A donor with mass ratio 0.25, odd in z: finding a lower bound with a short, complete proof

An electron moves at distance r from a charge 1 fixed at the origin, and at distance ρ from the z axis. Its mass is 0.25 along z and 1 across, so throughout, the z terms of ∇² and of products of gradients are divided by 0.25. E is the lowest level with angular momentum 0 about the z axis that is odd in z. In the crystal's effective atomic units
  H = −∇²/2 + V, with V = −1/r.
A large variational calculation gives a computed E, which guides the searches but is not used in the proofs. The task is to prove a lower bound without a basis set, and to find an upper bound.

The configurations are 0 ≤ ρ ≤ r. The lowest state is unique and has no nodes beyond those that its symmetry forces, so it is χ times a function of r and ρ, where χ = z. As ∇²χ = 0, ∇²(χf) = χΔf, where Δf = ∇²f + 2∇χ·∇f/χ. Then
  |∇r|² = 4 − 3ρ²/r², |∇ρ|² = 1, ∇r·∇ρ = ρ/r, Δr = 10/r + 3ρ²/r³, Δρ = 1/ρ.

The local energy of φ = χ exp(−S) is
  W = Hφ/φ = V + ΔS/2 − |∇S|²/2.
For any state ψ of this form, integration by parts gives ⟨ψ|H − W|ψ⟩ = ∫|∇ψ − ψ∇φ/φ|²/2 ≥ 0, so E ≥ inf W (Barta's inequality). Here S must be finite inside the region. It may have cusps, but no kink across a surface, which would add a delta function to W. To be checked by hand, the proof must be short, so allow at most 25 terms in the numerator of W minus a constant, as one fraction in r and ρ. Limits are for ε → 0⁺. Proved bounds are rounded outwards, the window comes from the printed bounds, and its percentage is rounded up.

A beam search adds simple terms to S one at a time, within that limit, with constants sized from the variational calculation. At each step it keeps up to three forms of S, judged by their gap to the computed E and the length of the numerator, and in all it tries about 130. The steps below retrace the start of the winning form, and show in hindsight that all but the last fall short of the final bound. Each new term is compared with others that are picked afterwards, from those that do clearly worse, or from the best few of those that are too long for the search.

Start with S = αr, for which
  W = (5α − 1)/r + 3αρ²/(2r³) − 2α² + 3α²ρ²/(2r²).
A search over simple configurations finds one that bounds inf W from above.
  At r = 5, ρ = 0 (along the axis), W is W₁ = −2α² + α − 1/5.
So inf W ≤ W₁ = −3/40 − (4α − 1)²/8. Whatever the coefficients, that is at most −0.075.

Some candidates for a term βf, with all the coefficients optimized (computed):
  f | terms in the numerator | best β | inf W
  ρ | 6 | 0.10 | −0.0629
  ρ⁶/r⁵ | 12 | no gain (meaning under about 1% of what is left to gain)
  rρ²/(200 + r²) | 31 | no gain
  ρ²/r | 7 | 0.037 | −0.0686
  ln(10 + r) | 8 | no gain
The winning form has f = ρ, for which Δf = 1/ρ, so that S = αr + βρ and
  W = (5α − 1)/r + 3αρ²/(2r³) + β/(2ρ) − 2α² − β²/2 − αβρ/r + 3α²ρ²/(2r²).
A search over simple configurations finds a few that bound inf W from above.
  At r = 2ε, ρ = ε (at the origin, at 30° to the axis), εW tends to C₁ = 43α/16 + β/2 − 1/2, which must not be negative.
  At r = 45, ρ = 15 (at 19° to the axis), W is W₁ = −11α²/6 − αβ/3 − β²/2 + 31α/270 + β/30 − 1/45.
So inf W ≤ W₁ + C₁/5 = −11α²/6 − αβ/3 − β²/2 + 1409α/2160 + 2β/15 − 11/90, which is concave. Whatever the coefficients, that is at most −0.0613.

Some candidates for a term γf, with all the coefficients optimized (computed):
  f | terms in the numerator | best γ | inf W
  ln(100 + ρ²) | 18 | no gain
  r²/(30 + r) | 22 | −0.0034 | −0.0609
  ρ³/(30 + r) | 38 | no gain
  ρ²/r | 10 | 0.024 | −0.0605
  ρ⁶/r⁵ | 16 | 0.0045 | −0.0624
The winning form has f = ρ²/r, for which Δf = 4/r − 6ρ²/r³ − 9ρ⁴/r⁵, so that S = αr + βρ + γρ²/r.
The winning form has one more term, ln(5 + r), which raises inf W to about −0.0563 (computed). But no short proof is found beyond this step, so stop here.
This step's optimum has α ≈ 0.168, β ≈ 0.0735 and γ ≈ 0.0236. To leave room to round the coefficients, aim for E ≥ −0.061. The best bound proved along the way is E ≥ −0.057, with S = 4r/25 + 3ρ/50 + ρ²/(25r) + 4 ln(5 + r)/25, but its proof is not short enough to check by hand.

Round the coefficients to fractions one at a time, optimizing the rest again. Repeat with larger denominators, and keep the shortest proof found. With S = 67r/400 + 2ρ/25 + 9ρ²/(400r),
  ∂S/∂r = 67/400 − 9ρ²/(400r²)
  ∂S/∂ρ = 2/25 + 9ρ/(200r)
  ΔS = 353/(200r) + 147ρ²/(400r³) − 81ρ⁴/(400r⁵) + 2/(25ρ)
Multiply W + 0.061 by D = 320000r⁶ρ, which is positive, one part at a time:
  D(V + 0.061) = 19520r⁶ρ − 320000r⁵ρ
  DΔS/2 = 12800r⁶ + 282400r⁵ρ + 58800r³ρ³ − 32400rρ⁵
  D|∇S|²/2 = ρ(4r² − 3ρ²)(67r² − 9ρ²)² + 4r²ρ²(16r + 9ρ)(67r² − 9ρ²) + 4r⁴ρ(16r + 9ρ)²
    = 18980r⁶ρ + 5440r⁵ρ² − 15555r⁴ρ³ − 576r³ρ⁴ + 3618r²ρ⁵ − 243ρ⁷
  N = D(W + 0.061) = 12800r⁶ − 37600r⁵ρ + 58800r³ρ³ − 32400rρ⁵ + 540r⁶ρ − 5440r⁵ρ² + 15555r⁴ρ³ + 576r³ρ⁴ − 3618r²ρ⁵ + 243ρ⁷
Put ρ = rv, with r ≥ 0 and 0 ≤ v ≤ 1. Then
  N = 12800r⁶ − 37600r⁶v + 540r⁷v − 5440r⁷v² + 58800r⁶v³ + 15555r⁷v³ + 576r⁷v⁴ − 32400r⁶v⁵ − 3618r⁷v⁵ + 243r⁷v⁷
Rounding each coefficient down gives N ≥ Q, where
  Q = r⁶Q₁
  Q₁ = 12800 − 37600v + 540rv − 5440rv² + 58800v³ + 15500rv³ + 576rv⁴ − 32400v⁵ − 3620rv⁵ + 243rv⁷
    = v(1 − 5v)²(88 + 487rv⁴) + 2(1 − v²)(332 + 52v + 45rv³)(4 − 7v)² + 57rv(1 − v²)(3 − 16v)² + 543(1 − v)(2 − 7v²)² + (1 − v²)(4 + 26rv + 26rv² + 697v³ + 7rv³ + 170rv⁴ + 7522rv⁵) + 4v + rv + 6rv² + 83v³ + 105v⁴
In the final forms, every term is a product of squares and of factors that are nonnegative in the allowed ranges, so W ≥ −0.061 everywhere, and E ≥ −0.061.

For an upper bound, try ψ = χP exp(−S), with S = αr and P a polynomial. With the parameters optimized (computed), a constant polynomial gives −0.0446. Add up to three more terms, one at a time, for as long as each closes at least 5% of the gap to the computed E and leaves the working short.
For the first of them, eight candidates are tried. The best, and a few of those that do clearly worse, would give:
  r² − ρ²: −0.0491
  ρ²: −0.0473
  r²: −0.0446
Keep r² − ρ².
The other seven are tried for the next term, and are listed in the same way:
  ρ⁴: −0.0491
  r: −0.0491
  rρ²: −0.0493
Keep rρ².
The other six are tried for the next term, and are listed in the same way:
  r: −0.0493
  ρ⁴: −0.0497
  r²: −0.0493
Keep ρ⁴.

Take S = r/4 and P = 52000 + 413(r² − ρ²) − 23rρ² + ρ⁴. By the variational principle E ≤ ⟨WP² + |∇P|²/2⟩/⟨P²⟩, where ⟨X⟩ is the mean of X with weight |χ|² exp(−2S). Here
  W = V + ΔS/2 − |∇S|²/2 = 1/(4r) + 3ρ²/(8r³) − 1/8 + 3ρ²/(32r²)
  P² = 2704000000 + 42952000r² − 42952000ρ² − 2392000rρ² + 170569r⁴ − 341138r²ρ² + 274569ρ⁴ − 18998r³ρ² + 18998rρ⁴ + 1355r²ρ⁴ − 826ρ⁶ − 46rρ⁶ + ρ⁸
  |∇P|²/2 = 1364552r² − 1364552ρ² − 75992rρ² + 75992ρ⁴/r + 1058r²ρ² − 1587ρ⁶/(2r²) + 2116ρ⁴ − 184rρ⁴ − 92ρ⁶/r + 8ρ⁶
Averaged over directions with weight |χ|², ρ² → 2r²/5, ρ⁴ → 8r⁴/35, ρ⁶ → 16r⁶/105, ρ⁸ → 128r⁸/1155 and ρ¹⁰ → 256r¹⁰/3003. The radial integral has the weight r⁴, with r from 0 to ∞. Every integrand is then a polynomial times an exponential, and ∫rⁿ exp(−kr) = n!/kⁿ⁺¹.
With the exact means, ⟨P²⟩ ≈ 6070000000 and ⟨WP² + |∇P|²/2⟩ ≈ −301200000, which proves E ≤ −0.0496.

Together, −0.061 ≤ E ≤ −0.0496, a window of 0.0114. The continuum for this symmetry starts at 0, so the state is bound, and the window is at most 23% of its binding energy.